The best order of 4 unequal ions on a ring

4 classical particles move on a circle of radius 1: 1 of kind A (charge q = 2), 1 of kind B (charge q = 4), 1 of kind C (charge q = 6) and 1 of kind D (charge q = 9). A pair at chord distance r adds qq′/r. Find the order in the ground state, and enclose its energy E₀.

Bounds, including the cost of other orders, are rounded outwards (lower ones down, upper ones up), and the closest rival's energy down and its slack up. Percentages come from the printed bounds.

Clusters first. Each pair is best off diametrically opposite, which gives AB 1 × 4, AC 1 × 6, AD 1 × 9, BC 1 × 12, BD 1 × 18, CD 1 × 27. So E₀ ≥ 76. The sum of a triple's three such pair energies has the minimum (certified as below) ABC 24.912 (×1), ABD 34.671 (×1), ACD 46.755 (×1), BCD 65.133 (×1). Each pair lies in 2 triples, and dividing the total by 2 gives E₀ ≥ 85.73.

In a fixed cyclic order a pair's angle θ stays between 0 and 2π, and with r = 2 sin(θ/2) its energy has a second derivative of at least (1/8)qq′. Under shifts δ with Σqδ = 0, the pairs' Taylor terms ½ × (1/8)qq′(δ − δ′)² add up to (21/16)Σqδ², as Σq = 21. So trial angles with net torques G (per radian) bound their whole order by E ≥ E_trial − Σ (4/21)G²/q. Take ACBD at 0, 75, 165, 270 degrees. For each later particle, a row gives the distance, the pair energy and the torque on that particle, each calculated from the angles.
A₁ | 1.218, 9.8561, 6.422 | 1.983, 4.0345, 0.266 | 1.414, 12.7279, −6.364
C₂ | 1.414, 16.9706, 8.485 | 1.983, 27.233, −1.793
B₃ | 1.587, 22.6885, 8.705
particle | G | slack
A₁ | −0.324 | 0.010
C₂ | −0.27 | 0.0023
B₃ | 0.046 | 0.00010
D₄ | 0.548 | 0.0064
The rows' pair energies sum to 26.6185 + 44.2036 + 22.6885. The minimum for ACBD is therefore in [93.491, 93.511].

trial for ACBD | lower | upper | gap/E₀
equal spacing | 91.9 | 94.7 | 3.0%
equilibrium rounded to 5° | 93.491 | 93.511 | 0.021%
equilibrium rounded to 1° | 93.5020 | 93.5049 | 0.0031%
equilibrium rounded to 0.1° | 93.503365 | 93.503386 | 2.2×10⁻⁵%
Measured from the final upper bound, the cluster bounds leave 19% and 8.3%.

The closest rival, ABCD, taken at 0, 64, 154, 273, has the torques 0.138, −0.041, −0.033, −0.064, so it can't go below its energy less its slack, 93.679 − 0.003 = 93.676. Certifying all 3 orders (up to rotation and reflection) at their equilibria, in interval arithmetic, took under 0.01 s.
rank | order | spacings, each to the nearest degree | E, at least
1 | ACBD | 75, 91, 106, 88 | 93.503381
2 | ABCD | 64, 90, 119, 87 | 93.679
3 | ABDC | 63, 105, 119, 74 | 93.757
The first equilibrium's energy is at most 93.503382. So 93.503381 ≤ E₀ ≤ 93.503382, and the ground state is ACBD. Any inequivalent order costs at least 0.17 more, about 0.18% of E₀.